30 particles with the inverse-cube repulsion 1/r³ in a periodic 2D cell

30 identical classical particles lie in a periodic cell of area 30, which is a 60° rhombus. They and their images interact by v(r) = 1/r³. Enclose e₀, the least value of the energy per particle e.

Bounds, including those on the frustration, are rounded outwards (lower ones down, upper ones up). Gaps come from the printed bounds.

The edges are 5.886, 5.886, and the wave exp(2πik·x) with indices (n₁ n₂) has k² = q/25.981, where q = n₁² + n₂² − n₁n₂. Take Ewald's split v = s + w with s = ∫ exp(−τr²) τ^(1/2) dτ/Γ(3/2) over τ > π, and let a hat denote the Fourier transform. Then e = b + ½ Σ s(r) + ½ Σ m ŵ(k). The first sum is over a particle's partners and images, averaged over particles, and the second over k ≠ 0, with m = |Σ exp(2πik·x)|²/900. The constant is b = [ŵ(0) − w(0)]/2 = 4.18879. Both sums are nonnegative, so e₀ ≥ 4.188.

A Bravais lattice fits if its reciprocal basis has integer indices with determinant ±30. The best found are:
basis | q | first three r (partners) | ½ Σ s | ½ Σ m ŵ | e, at most
(3 −3) (4 6) | 27, 28 | 1.019 (2), 1.038 (2), 1.193 (2) | 0.1724 | 0.1114 | 4.4726
(5 0) (1 6) | 25, 31 | 0.981 (2), 1.092 (2), 1.177 (2) | 0.18072 | 0.11551 | 4.4851
(5 5) (4 −2) | 25, 28 | 0.981 (2), 1.038 (2), 1.287 (2) | 0.1947 | 0.1231 | 4.5066
(5 0) (3 6) | 25, 27 | 0.981 (2), 1.019 (2), 1.415 (4) | 0.20342 | 0.12784 | 4.5201
None of 304 numerical descents beats the first.

Following Delsarte and Yudin, move a function g(x) = Σ g_k cos(2πk·x)/30 from the first sum to the second. Both stay nonnegative if g lies below s summed over images and g_k ≥ −ŵ(k), and the bound rises by [g₀ − g(0)]/2. Linear programs find g, and Taylor bounds on boxes prove the inequality. Gaps are relative to the 0.284 between b and the upper bound. Unused waves have g_k = 0, so their ½ Σ m ŵ is dropped, which is listed for the best trial on the same scale. The relaxed (dual) optimum can give an unused wave an impossible m ≤ −0.002, and the first with k² < 5.5 is named.
q up to | waves | lower bound | gap | dropped | violated | seconds
7 | 30 | 4.218 | 90% | 39% | m(3 3) = −0.42 | 0.1
16 | 60 | 4.317 | 55% | 39% | m(5 3) = −0.20 | 0.2
28 | 108 | 4.358 | 40% | 4.4% | m(7 5) = −0.093 | 0.2
57 | 210 | 4.4476 | 8.8% | under 0.1% | m(9 5) = −0.045 | 0.2
84 | 312 | 4.4492 | 8.2% | under 0.1% | m(11 6) = −0.069 | 0.3
129 | 474 | 4.4493 | 8.2% | under 0.1% | m(13 9) = −0.095 | 0.3
So 4.4493 ≤ e₀ ≤ 4.4726.

Some waves of the best certificate, with m averaged over those related by symmetry (uncertified; 0 means zero within the solvers' tolerance):
indices | number | q | k | ŵ | ŵ + g_k | m, relaxed | m, trial
(1 1) | 6 | 1 | 0.196 | 6.31 | 6.89 | 0 | 0
(2 1) | 6 | 3 | 0.340 | 3.45 | 3.83 | 0 | 0
(2 2) | 6 | 4 | 0.392 | 2.71 | 3.01 | 0 | 0
(3 2) | 12 | 7 | 0.519 | 1.43 | 1.55 | 0 | 0
(3 3) | 6 | 9 | 0.589 | 0.976 | 0.995 | 0 | 0
(4 2) | 6 | 12 | 0.680 | 0.571 | 0.526 | 0 | 0
(4 3) | 12 | 13 | 0.707 | 0.481 | 0.415 | 0 | 0
(4 4) | 6 | 16 | 0.785 | 0.292 | 0.190 | 0 | 0
(5 3) | 12 | 19 | 0.855 | 0.180 | 0.0948 | 0 | 0
(5 4) | 12 | 21 | 0.899 | 0.132 | 0.0386 | 0 | 0
(5 5) | 6 | 25 | 0.981 | 0.0717 | 0.00041 | 0 | 0
(6 3) | 6 | 27 | 1.019 | 0.0531 | 0 | 0.0099 | 0.33
(6 4) | 12 | 28 | 1.038 | 0.0458 | 0 | 0.15 | 0.17
(6 5) | 12 | 31 | 1.092 | 0.0295 | 0 | 0.34 | 0
(6 6) | 6 | 36 | 1.177 | 0.0143 | 0.0079 | 0 | 0
(7 4) | 12 | 37 | 1.193 | 0.0124 | 0 | 0.0042 | 0.17
(7 5) | 12 | 39 | 1.225 | 0.00934 | 0.0061 | 0 | 0
(7 6) | 12 | 43 | 1.286 | 0.00532 | 0.017 | 0 | 0
(9 8) | 12 | 73 | 1.676 | 9.03×10⁻⁵ | 0.0025 | 0 | 0.17
Over all waves, and from unrounded values, the trial's ½ Σ (ŵ + g_k) m is 11% of the gap, with 11% from (9 8), and its pairs' s − g is the rest.

The infinite triangular crystal has e = 4.4464. This cell provably frustrates it, by between 0.0029 and 0.027 per particle.